Does a sum of classical squares stay positive?

(a) On the line, with [x, p] = i, let H be the Weyl-ordered operator with the symbol h = (x²/2 + p²)² + (1/2)(x² − 1)². Prove or refute the claim H ≥ 0, and enclose E₀, the infimum of ⟨H⟩.
(b) As in (a), with h = (x² + p²)² + (1/2)(x² − 1)².

Bounds are rounded outwards (lower ones down, upper ones up). Gaps and percentages come from the rounded numbers as printed.

(a) Expanded, h = 3x⁴/4 + x²p² + p⁴ − x² + 1/2. Weyl ordering turns x²p² into px²p − 1/2. So H = p⁴ + px²p + (3/4)x⁴ − x².

H is real, so take ψ real. Products are reduced by parts: ∫fψψ′ = −½∫f′ψ², ∫fψ′ψ″ = −½∫f′ψ′² and ∫fψψ″ = ∫(½f″ψ² − fψ′²).

The squares
  ‖ψ″ − (1/2)x²ψ + (7/10)ψ‖² = ⟨p⁴ + px²p − (7/5)p² + (1/4)x⁴ − (7/10)x² − 51/100⟩
  (1/2)‖x²ψ − (17/20)ψ‖² = ⟨(1/2)x⁴ − (17/20)x² + 289/800⟩
  (7/5)‖ψ′ + (5/8)xψ‖² = ⟨(7/5)p² + (35/64)x² − 7/8⟩
  (1/320)‖xψ‖² = ⟨(1/320)x²⟩
add up to ⟨H − 819/800⟩, so E₀ ≥ 819/800 > 1.0237.

Mixing xψ′ into the squares does better:
  ‖ψ″ + (43/50)x²ψ + (41/25)xψ′ + (7/10)ψ‖² = ⟨p⁴ + (606/625)px²p − (76/25)p² + (1849/2500)x⁴ − (1892/625)x² + 531/500⟩
  (13/1250)‖x²ψ + (12/13)xψ′ − (5/26)ψ‖² = ⟨(72/8125)px²p + (13/1250)x⁴ − (41/1250)x² + 29/13000⟩
  (7/325)‖xψ′ + (9/14)ψ‖² = ⟨(7/325)px²p − 9/1820⟩
  (76/25)‖ψ′ + (125/152)xψ‖² = ⟨(76/25)p² + (625/304)x² − 5/2⟩
  (31/7600)‖xψ‖² = ⟨(31/7600)x²⟩
These add up to ⟨H − 2017/1400⟩, so E₀ ≥ 2017/1400 > 1.4407.

The state e^(−2x²/5) has ⟨p⁴⟩ = 12/25, ⟨px²p⟩ = 3/4, ⟨x⁴⟩ = 75/64 and ⟨x²⟩ = 5/8, so E₀ ≤ 12/25 + 3/4 + 225/256 − 5/8 = 9497/6400 < 1.4840.

The state (1 + x²/4)e^(−7x²/12) has ⟨p⁴⟩ = 2009/4272, ⟨px²p⟩ = 3153/3916, ⟨x⁴⟩ = 7479/6853 and ⟨x²⟩ = 4269/6853, so E₀ ≤ 2009/4272 + 3153/3916 + 22437/27412 − 4269/6853 < 1.4711.

So 1.4407 ≤ E₀ ≤ 1.4711, a gap of 2.1% of |E₀|. Numerically (uncertified) E₀ ≈ 1.46494. On the same scale the lower bounds 1.0237 and 1.4407 miss it by 30% and 1.7%, and the upper bounds 1.4840 and 1.4711 by 1.3% and 0.42%. The claim holds here. It can fail: the symbol x²p² gives px²p − 1/2, whose infimum is −1/4.

(b) Expanded, h = 3x⁴/2 + 2x²p² + p⁴ − x² + 1/2. So H = p⁴ + 2px²p + (3/2)x⁴ − x² − 1/2.

The squares
  ‖ψ″ − x²ψ + ψ‖² = ⟨p⁴ + 2px²p − 2p² + x⁴ − 2x² − 1⟩
  (1/2)‖x²ψ − (14/25)ψ‖² = ⟨(1/2)x⁴ − (14/25)x² + 98/625⟩
  2‖ψ′ + (22/25)xψ‖² = ⟨2p² + (968/625)x² − 44/25⟩
  (7/625)‖xψ‖² = ⟨(7/625)x²⟩
add up to ⟨H − 2629/1250⟩, so E₀ ≥ 2629/1250 > 2.103.

Mixing xψ′ into the squares does better:
  ‖ψ″ + (6/5)x²ψ + (52/25)xψ′ + ψ‖² = ⟨p⁴ + (1204/625)px²p − (102/25)p² + (36/25)x⁴ − (636/125)x² + 33/25⟩
  (3/50)‖x²ψ + (16/15)xψ′ − (2/3)ψ‖² = ⟨(128/1875)px²p + (3/50)x⁴ − (34/125)x² + 26/375⟩
  (2/375)‖xψ′ + (1/2)ψ‖² = ⟨(2/375)px²p − 1/750⟩
  (102/25)‖ψ′ + (35/34)xψ‖² = ⟨(102/25)p² + (147/34)x² − 21/5⟩
  (31/850)‖xψ‖² = ⟨(31/850)x²⟩
These add up to ⟨H − 289/125⟩, so E₀ ≥ 289/125 = 2.312.

The state e^(−x²/2) has ⟨p⁴⟩ = 3/4, ⟨px²p⟩ = 3/4, ⟨x⁴⟩ = 3/4 and ⟨x²⟩ = 1/2, so E₀ ≤ 3/4 + 3/2 + 9/8 − 1/2 − 1/2 = 19/8 = 2.375.

So 2.312 ≤ E₀ ≤ 2.375, a gap of 2.7% of |E₀|. Numerically (uncertified) E₀ ≈ 2.3668. On the same scale the lower bounds 2.103 and 2.312 miss it by 11% and 2.3%, and the upper by 0.35%. The claim holds here.